Spectral gap of a quantum graph with 13 vertices and 20 wires

The wires are AB, AC, AM, BD, BE, EK, FK, GH, HJ, IK, KL of length 1; BC, CF, DH, DJ, EG, FJ, GI, IL, JL of length 3. The Hamiltonian is −d²/dx², with ψ continuous and outgoing slopes that add up to zero at each vertex, so λ₁ = 0. Bound the gap λ₂. How far does it fall when a wire is cut at its midpoint?

Bounds are rounded outwards (lower ones down, upper ones up). Percentages and ratios come from the printed bounds.

Cutting AM disconnects the graph, so rearrangement compares it only with an interval of the same length 38 (Nicaise): λ₂ ≥ π²/1444 ≥ 0.00683.

From above, take ψ linear on each wire, with A = 11, B = 7, C = 11, D = 3, E = 1, F = 0, G = −5, H = −4, I = −6, J = −4, K = −3, L = −6, M = 12.

wire | ℓ | ∫ψ′² | ∫ψ | ∫ψ²
AB | 1 | 16 | 9 | 247/3
AC | 1 | 0 | 11 | 121
AM | 1 | 1 | 23/2 | 397/3
BC | 3 | 16/3 | 27 | 247
BD | 1 | 16 | 5 | 79/3
BE | 1 | 36 | 4 | 19
CF | 3 | 121/3 | 33/2 | 121
DH | 3 | 49/3 | −3/2 | 13
DJ | 3 | 49/3 | −3/2 | 13
EG | 3 | 12 | −6 | 21
EK | 1 | 16 | −1 | 7/3
FJ | 3 | 16/3 | −6 | 16
FK | 1 | 9 | −3/2 | 3
GH | 1 | 1 | −9/2 | 61/3
GI | 3 | 1/3 | −33/2 | 91
HJ | 1 | 0 | −4 | 16
IK | 1 | 9 | −9/2 | 21
IL | 3 | 0 | −18 | 108
JL | 3 | 4/3 | −15 | 76
KL | 1 | 9 | −9/2 | 21
all | 38 | 631/3 | −1/2 | 3512/3

With its mean removed, λ₂ ≤ (631/3)/(3512/3 − (−1/2)²/38) = 95912/533821 ≤ 0.1797.

On all such functions, ∫ψ′² − 0.15∫ψ² has the diagonal (2.85, 3.033, 1.317, 1.317, 2.083, 1.317, 1.317, 2.083, 1.317, 1.5, 3.8, 1.317, 0.95) and the off-diagonals −1.025 for ℓ = 1 and −0.4083 for ℓ = 3. Of its pivots 2.85, 2.66, 0.721, 0.799, 1.23, 0.986, 1.17, 0.713, 0.958, −3.09, 3.27, 1.21, 0.187, one is negative, so these functions' gap exceeds 0.15. The rest of a general ψ vanishes at the vertices, adds its energy without a cross term, and costs at least π²/9. By Cauchy–Schwarz, 1/λ₂ ≤ 1/0.15 + 9/π², so λ₂ ≥ 0.1319. Dividing the wires into equal elements, the same two arguments give:

length | nodes | lower | upper | width/upper | time
1 | 31 | 0.1643 | 0.1672 | 1.7% | 3 ms
1/2 | 69 | 0.16475 | 0.16545 | 0.42% | 6 ms
1/4 | 145 | 0.16484 | 0.16502 | 0.11% | 10 ms
1/8 | 297 | 0.164867 | 0.164911 | 0.027% | 60 ms

On a wire of length ℓ, a solution of energy k² is fixed by its end values, which allows an exact count. The number of levels below k² is Σ⌊kℓ/π⌋ plus the number of negative Gaussian pivots of the vertex matrix with diagonal Σ cot kℓ and off-diagonals −1/sin kℓ.

Here every kℓ is below π, so only the pivots count.

k | pivots, A to M | count
0.40604 | 6.98, 6.43, 1.53, 1.67, 2.45, 1.73, 2.49, −0.134, 15.7, 37.5, 6.50, 2.17, 0.00016 | 1
0.40605 | 6.98, 6.43, 1.53, 1.67, 2.45, 1.73, 2.49, −0.135, 15.6, 37.5, 6.50, 2.17, −3.5×10⁻⁵ | 2

The count alone gives 0.1648684 ≤ λ₂ ≤ 0.1648767, and its lower bound is 24 times the first one.

A cut only removes a constraint, so it cannot raise λ₂. The same count is repeated for each wire that lies on a loop.

cut | trial ψ at its vertices | new λ₂ ≥ | new λ₂ ≤ | change of midpoint
CF | 11, 0 | 0.10212 | 0.10213 | −38%
DH | 3, −4 | 0.13852 | 0.13853 | −16%
DJ | 3, −4 | 0.13818 | 0.13819 | −16%
BE | 7, 1 | 0.092274 | 0.092275 | −44%
EG | 1, −5 | 0.14134 | 0.14135 | −14%
AB | 11, 7 | 0.11279 | 0.11280 | −32%
BC | 7, 11 | 0.15224 | 0.15225 | −7.7%
BD | 7, 3 | 0.090303 | 0.090304 | −45%
EK | 1, −3 | 0.11647 | 0.11648 | −29%
FJ | 0, −4 | 0.14504 | 0.14505 | −12%
FK | 0, −3 | 0.11744 | 0.11745 | −29%
IK | −6, −3 | 0.13236 | 0.13237 | −20%
KL | −3, −6 | 0.13833 | 0.13834 | −16%
JL | −4, −6 | 0.14547 | 0.14548 | −12%
GH | −5, −4 | 0.12518 | 0.12519 | −24%
GI | −5, −6 | 0.15235 | 0.15236 | −7.6%
AC | 11, 11 | 0.16296 | 0.16297 | −1.2%
HJ | −4, −4 | 0.16394 | 0.16395 | −0.56%
IL | −6, −6 | 0.16477 | 0.16478 | −0.06%

Among these, the largest fall is 45%, for BD.